Can one electron bind four equal nuclei as a puckered square? Bounding the critical charge with a few certificates

An electron moves around these fixed nuclei, whose positions in bohr are R times these (x, y, z):
  1: charge 1 at (0.65, 0, 0.21)
  2: charge 1 at (0, 0.65, −0.21)
  3: charge 1 at (0, −0.65, −0.21)
  4: charge 1 at (−0.65, 0, 0.21)
E(R) is the ground-state energy. In atomic units, without the constant repulsion between the nuclei, H = −∇²/2 + V, where V is the sum over the nuclei of −(charge)/(distance from the nucleus). Write Δ for ∇².

The nuclei repel with an energy C/R, where C, the sum of their inverse distances at R = 1, is just over 5.496. If every nucleus has charge Z ≤ 2 instead, and all distances are divided by Z, the total energy is Z²(E(R) + ZC/R). An atom and bare nuclei far apart have −Z²/2. So the shape is bound only if
  ZC < −R(E(R) + 1/2).
Variational calculations with many Gaussians find the right side largest near R = 2.4, where E ≈ −1.9117 makes it 3.388 (computed). So the condition can be met up to about Z = 0.616. The task is to prove, without a basis set, that the right side is at most K = 3.5 for every R up to 10.

A few values of R are enough. With lengths in units of R, R²H is the kinetic energy plus R times a fixed potential, so R²E(R) is a minimum of linear functions of R. It is therefore concave, and lies above its chords. It is 0 at R = 0. The claim is that it lies above the parabola −R²/2 − KR. If a proved bound E ≥ e puts it above by a margin
  m = R²(1/2 + e) + KR,
call √(2m) that point's radius. The chord between two points R₁ < R₂ stays above the parabola if R₂ − R₁ is at most the sum of their radii, since the tangent from each point touches the parabola one radius away. So it is enough to cover the range from 0 to 10 with intervals of these radii, the last of them centred at 10 or beyond.

The local energy of φ = exp(−S) is
  W = Hφ/φ = V + ΔS/2 − |∇S|²/2.
For any state ψ, integration by parts gives ⟨ψ|H − W|ψ⟩ = ∫|∇ψ − ψ∇φ/φ|²/2 ≥ 0, so E ≥ inf W (Barta's inequality). Here S must be finite inside the region. It may have cusps, but no kink across a surface, which would add a delta function to W. “Proved” means that W ≥ the bound was verified for all configurations by interval arithmetic on boxes, with 1/r as a coordinate far away, and with each pole bounded through its coefficient. Proved bounds on E, and their radii, are rounded down.

Terms that are alike share a coefficient, and are written as sums:
  Σ is over all the nuclei
  Σ_K is over the pairs (1, 2), (1, 3), (2, 4) and (3, 4), 1.0R apart
  Σ_L is over the pairs (1, 4) and (2, 3), 1.3R apart
Inside a sum, a is the electron's distance from the first nucleus and b from the second. So |∇a| = 1 and Δa = 2/a, and c = ∇a·∇b is the cosine of the angle between the directions to the two nuclei. Also r² = x² + y² + z².

Each new term in S comes from a scan of simple ones, with constants sized from the charges and the variational calculation at that R. Every candidate in turn is added, with all the coefficients roughly optimized, and one is picked by how much of the gap to the computed E it closes, with a penalty for its length. The other candidates shown are sampled afterwards, favouring those that gain, but leaving out any that beat it or nearly tie.

Round 1. Try R = 0.7. There E ≈ −4.23 (computed), which would allow a radius of 1.1. With only the term Σ(a), S loses too much of the margin. Try about 11 candidates for another term, including these:
  term | best bound | radius
  ln(Σ(exp(−a))) | −4.35 | 1.1
  1/Σ(1/(3 + a)) | −4.39 | 1.0
  ln(Σ(1/(3 + a)²)) | −4.64 | 0.92
Keep ln(Σ(exp(−a))).
With S = 0.02 Σ(a) − 2.5 ln(Σ(exp(−a))), E ≥ −4.37 is proved.
So m = 0.7²(1/2 − 4.37) + 3.5×0.7 ≈ 0.554, and the radius is at least 1.05, which reaches from 0 to 1.75. The intervals now reach R = 1.75.

Round 2. Step beyond the intervals by about the last radius, and try R = 2.7. There E ≈ −1.753 (computed), which would allow a radius of 0.79. The terms so far give at best −1.831 (computed), which loses too much of the margin. Try about 80 candidates for another term, including these:
  term | best bound | radius
  Σ_L((a − b)⁴) | −1.795 | 0.14
  Σ_K((a − b)⁴) | −1.809 | none
  Σ(a²/(5 + a)) | −1.827 | none
Keep Σ_L((a − b)⁴). That is still too low, so try about 80 candidates for another term, including these:
  term | best bound | radius
  Σ_K((a − b)⁴) | −1.783 | 0.44
  Σ(ln(1 + a)) | −1.789 | 0.33
  Σ(1/(0.5 + a²)) | −1.794 | 0.18
Keep Σ_K((a − b)⁴). That is still too low, so try about 80 candidates for another term, including these:
  term | best bound | radius
  Σ(√(5 + a²)) | −1.770 | 0.62
  1/Σ(a) | −1.779 | 0.50
  Σ_L(1/(5 + ab)) | −1.773 | 0.58
Keep Σ(√(5 + a²)).
With S = 0.053 Σ(a) − 0.93 ln(Σ(exp(−a))) − 0.0004 Σ_L((a − b)⁴) − 0.0006 Σ_K((a − b)⁴) + 0.15 Σ(√(5 + a²)), E ≥ −1.773 is proved.
So m = 2.7²(1/2 − 1.773) + 3.5×2.7 ≈ 0.170, and the radius is at least 0.58, which reaches from 2.12 to 3.28. That leaves a hole between 1.75 and 2.12.

Round 3. Try R = 2, inside the hole. There E ≈ −2.182 (computed), which would allow a radius of 0.74.
With S = 0.056 Σ(a) − 1.16 ln(Σ(exp(−a))) − 0.0007 Σ_L((a − b)⁴) − 0.0008 Σ_K((a − b)⁴) + 0.15 Σ(√(5 + a²)), E ≥ −2.196 is proved.
So m = 2²(1/2 − 2.196) + 3.5×2 ≈ 0.216, and the radius is at least 0.65, which reaches from 1.35 to 2.65. The intervals now reach R = 3.28.

Round 4. Step beyond the intervals by about the last radius, and try R = 3.8. There E ≈ −1.359 (computed), which would allow a radius of 1.3.
With S = 0.06 Σ(a) − 0.76 ln(Σ(exp(−a))) − 0.0002 Σ_L((a − b)⁴) − 0.0004 Σ_K((a − b)⁴) + 0.12 Σ(√(5 + a²)), E ≥ −1.391 is proved.
So m = 3.8²(1/2 − 1.391) + 3.5×3.8 ≈ 0.434, and the radius is at least 0.93, which reaches from 2.87 to 4.73. The intervals now reach R = 4.73.

Round 5. Step beyond the intervals by about the last radius, and try R = 5.5. There E ≈ −1.047 (computed), which would allow a radius of 2.3.
With S = 0.057 Σ(a) − 0.72 ln(Σ(exp(−a))) − 0.00007 Σ_L((a − b)⁴) − 0.00014 Σ_K((a − b)⁴) + 0.08 Σ(√(5 + a²)), E ≥ −1.093 is proved.
So m = 5.5²(1/2 − 1.093) + 3.5×5.5 ≈ 1.31, and the radius is at least 1.61, which reaches from 3.89 to 7.11. The intervals now reach R = 7.11.

Round 6. Step beyond the intervals by about the last radius, and try R = 8.5. There E ≈ −0.828 (computed), which would allow a radius of 3.5.
With S = 0.045 Σ(a) − 0.76 ln(Σ(exp(−a))) − 0.000014 Σ_L((a − b)⁴) − 0.00003 Σ_K((a − b)⁴) + 0.05 Σ(√(5 + a²)), E ≥ −0.874 is proved.
So m = 8.5²(1/2 − 0.874) + 3.5×8.5 ≈ 2.73, and the radius is at least 2.33, which reaches from 6.17 to 10.83. The intervals now reach R = 10.83.

Round 7. The end of the range needs a certificate of its own, so try R = 10. There E ≈ −0.777 (computed), which would allow a radius of 3.8.
With S = 0.04 Σ(a) − 0.78 ln(Σ(exp(−a))) − 0.000008 Σ_L((a − b)⁴) − 0.000017 Σ_K((a − b)⁴) + 0.04 Σ(√(5 + a²)), E ≥ −0.815 is proved.
So m = 10²(1/2 − 0.815) + 3.5×10 ≈ 3.50, and the radius is at least 2.64, which reaches from 7.36 to 12.64. The intervals now reach R = 12.64.

These 7 certificates prove E(R) ≥ −1/2 − 3.5/R for all R ≤ 10. So at none of those sizes can one electron bind this shape if 0.637 ≤ Z ≤ 2, where the lower end is just over K/C. In particular, H₄³⁺ is not bound in this shape at any of these sizes.